Weighted clusters for the spin-1/2 Heisenberg model on a bond-depleted triangular lattice, J = (1, 1, 1, 1)

Spins 1/2 sit on an infinite triangular lattice with 1/12 of its bonds removed. Its 2D cell has four sites (A1, A2, B, C), and A1(1,0) is A1 shifted by (1,0) cells. Each cell's eleven bonds form four symmetry classes:
class 1, J₁ = 1: A1–A1(1,0), A2–A2(1,0) (making chains)
class 2, J₂ = 1: B–B(1,0) (making chains)
class 3, J₃ = 1: A1–C, A1–C(1,0), A2–C, A2–C(−1,0) (making one-dimensional strands)
class 4, J₄ = 1: A1–B, A1–B(1,0), A2–B(0,−1), A2–B(−1,−1) (making one-dimensional strands)
H = Σ J Sᵢ·Sⱼ counts each bond once, with ħ = 1. Bound the ground-state energy per site, e.

Bounds are rounded outwards (lower ones down, upper ones up). Unless stated otherwise, gaps and percentages come from the printed numbers.

Let c₁, c₂, c₃, c₄ be the means of ⟨S·S⟩ over each class. Then e = 0.5 c₁ + 0.25 c₂ + c₃ + c₄. Adding angular momenta shows 4c₄ ≥ −3/2 on a four-arm star (B, A1, A1(−1,0), A2(0,1), A2(1,1)), c₂ + 2c₄ ≥ −3/4 on a triangle (A1, B, B(1,0)) and c₁ + 2c₃ ≥ −3/4 on a triangle (A1, C, A1(−1,0)). Multiplying by 0.125, 0.25 and 0.5 and summing gives e ≥ −0.7500.

Any state bounds e from above. These repeat a unit along the given cell vectors, perhaps with commuting or disjoint gates on top, so that interval arithmetic can evaluate them on the infinite lattice.
optimized unit | repeated by | e ≤
16 unentangled spins | (4,0) (0,1) | −0.3535
16 spins with 44 commuting gates exp(−iθSᶻSᶻ), one a bond, in local axes | (4,0) (0,1) | −0.4875
one 16-site cluster | (4,0) (1,1) | −0.4899
one 16-site cluster joined by three 4-site gates | (4,0) (1,1) | −0.5221

For Anderson's cluster bound, spread one cell's total couplings, 2 for c₁, 1 for c₂, 4 for c₃ and 4 for c₄, over the matching terms in a cluster, to make an operator W. Averaged over its symmetry copies, ⟨W⟩ = 4e in the ground state, so e ≥ λ/4 for its lowest eigenvalue λ. The weights can be tuned, and other terms added with weights that cancel over equivalent places, since neither changes that average. These are six of 48 clusters tried with tuned weights, each the best trade-off of bound and simplicity in its size range, except V, picked as a weaker contrast:
I, A1 with its six neighbours: A1, B, B(1,0), A1(1,0), A1(−1,0), C, C(1,0)
II, A1 with its six neighbours and two further sites: A1, B, B(1,0), A2(1,1), C, C(1,0), A2(1,0), A1(1,0), A1(−1,0)
III, a class-4 bond with its eight neighbours and one further site: A1, B, A1(−1,0), B(1,0), B(−1,0), A2(1,1), A2(0,1), C, A1(1,0), C(1,0), A2(1,0)
IV, a class-3 bond with its seven neighbours and four further sites: A1, C, A1(−1,0), B, B(1,0), A1(1,0), C(1,0), A2(1,0), A2, C(−1,0), B(−1,0), A2(1,1), A2(0,1)
V, C with its four neighbours and eight further sites: C, A1, A2, A1(−1,0), A2(1,0), C(1,0), C(−1,0), B, B(0,−1), B(1,0), B(−1,0), B(1,−1), B(−1,−1)
VI, a class-2 bond with its eight neighbours and six further sites: B, B(1,0), A1, A2(1,1), B(−1,0), B(2,0), A1(1,0), A1(−1,0), A2(0,1), A2(2,1), C, C(1,0), C(0,1), C(1,1), A1(0,1), A2(1,0)

The table has certified lower bounds on e, with the number of free weights in brackets. The gap is from a row's best bound to the best trial state's energy, relative to that energy's magnitude, 0.5221.
cluster | sites | bonds by class | equal weights | tuned weights | added pair terms | added four-site terms | gap | seconds
I | 7 | 2+1+4+4 | −0.7505 | −0.6237 (2) | none free | −0.6223 (3) | 19% | <0.1
II | 9 | 2+1+6+6 | −0.6934 | −0.6215 (4) | none free | −0.6202 (5) | 19% | 0.1
III | 11 | 3+2+6+9 | −0.7159 | −0.6105 (16) | −0.6056 (31) | not run | 16% | 0.8
IV | 13 | 4+2+9+9 | −0.7041 | −0.5942 (20) | −0.5873 (51) | not run | 12% | 5
V | 13 | 2+4+8+8 | −0.6770 | −0.6295 (2) | −0.6185 (6) | not run | 18% | 0.5
VI | 16 | 4+3+12+12 | −0.6732 | −0.5974 (5) | −0.5937 (9) | not run | 14% | 18
On IV, tuned weights close 60% of the gap from −0.7041 and added pair terms 3.8%. The 11 sites of III beat the 13 of V by 0.0129.

Number the sites of VI from 1 to 16. Each row's terms share its weight evenly.
for | terms | equal weight | mean in a ground state of that W | tuned weight
c₁ | 3–7, 3–8, 4–9, 4–10 | 2 | −0.075 | 2
c₂ | 1–2 | 1/3 | −0.116 | 0.67
c₂ | 1–5, 2–6 | 2/3 | 0.040 | 0.33
c₃ | 3–11, 3–12, 4–13, 4–14 | 4/3 | −0.337 | 2.65
c₃ | 7–12, 8–11, 9–13, 10–14 | 4/3 | −0.181 | 1.12
c₃ | 11–16, 12–16, 13–15, 14–15 | 4/3 | −0.468 | 0.23
c₄ | 1–3, 1–4, 2–3, 2–4 | 4/3 | −0.176 | 2.9
c₄ | 1–8, 1–9, 2–7, 2–10 | 4/3 | −0.307 | 0.9
c₄ | 5–8, 5–9, 6–7, 6–10 | 4/3 | −0.429 | 0.2
Equal weights let c₃ be −0.468 on 11–16 but −0.181 on the equivalent 7–12. Tuning gives these two terms the weights 0.058 and 0.28, and both means become −0.339 in a mixture of the tuned W's lowest states. For total Sᶻ = 0, 1, 2, 3, 4, W's lowest levels are −2.3897, −2.3887, −2.3766, −2.2476, −2.1316, and no other sector goes below the least of them. With these rounded weights, interval Cholesky factorization proves W ≥ −2.3898, so e ≥ −0.5975. The table's −0.5974 comes from a separate certificate, with the weights tuned to seven decimals.

That optimum still tells apart operators that the lattice makes equivalent. Added terms equalize the sets (a), (b) and (c) in turn, each the best of up to four tried, using three of the four further free weights.
set | added terms | mean just before its turn | weight
(a) | S·S on 1–12, 1–14, 2–11, 2–13 | 0.086 | 0.27
(a) | S·S on 5–11, 5–13, 6–12, 6–14 | 0.021 | −0.27
(b) | S·S on 3–4 | 0.145 | −0.07
(b) | S·S on 7–10, 8–9 | 0.199 | 0.07
(c) | S·S on 1–7, 1–10, 2–8, 2–9 | 0.042 | 0.18
(c) | S·S on 3–5, 3–6, 4–5, 4–6 | 0.017 | −0.18
The nine earlier weights are now 2, 0.62, 0.38, 2.89, 0.95, 0.16, 2.97, 0.89, 0.14. With this rounding, W ≥ −2.3777, so e ≥ −0.5945, a gain of 0.003. With unrounded weights, the three steps bring 43%, 39% and 18% of the gain. The table's −0.5937 comes from a separate certificate, with all nine free weights tuned to seven decimals.

The best lower bound is the table's entry for IV with added pair terms, whose certificate isn't printed. So −0.5873 ≤ e ≤ −0.5221, which is 0.1686 to 0.2338 below the unentangled state's −0.3535. Diagonalizing 20 sites with periods (5,0) (0,1) gives an uncertified −0.5921, which the lower bound rules out for the infinite lattice.
uncertified mean | optimum of cluster IV | best trial state | difference × coefficient in e
c₁ | −0.0348 | 0.1315 | 0.0832
c₂ | −0.0423 | 0.1038 | 0.0365
c₃ | −0.2878 | −0.3033 | −0.0155
c₄ | −0.2715 | −0.3105 | −0.0390
The last column adds up to 0.0652, which is cluster IV's gap.

Retuning cluster IV, without added terms, at other values of J₂ gives these bounds, beside its uncertified means:
J₂ | e ≥ | c₁ | c₂ | c₃ | c₄
0.25 | −0.6042 | 0.09 | 0.14 | −0.33 | −0.33
0.5 | −0.5970 | 0.06 | 0.09 | −0.32 | −0.32
0.75 | −0.5934 | 0.01 | 0.02 | −0.30 | −0.30
1.25 | −0.5995 | −0.08 | −0.12 | −0.28 | −0.24
1.5 | −0.6095 | −0.13 | −0.20 | −0.26 | −0.21
2 | −0.6478 | −0.22 | −0.39 | −0.24 | −0.11
Used as a trial state at another J₂, the original ground state has energy e + (0.25 c₂)(J₂ − 1), which can't be below that row's bound. Since e ≤ −0.5221, J₂ = 2 gives c₂ ≥ (−0.6478 + 0.5221)/0.25 ≥ −0.503.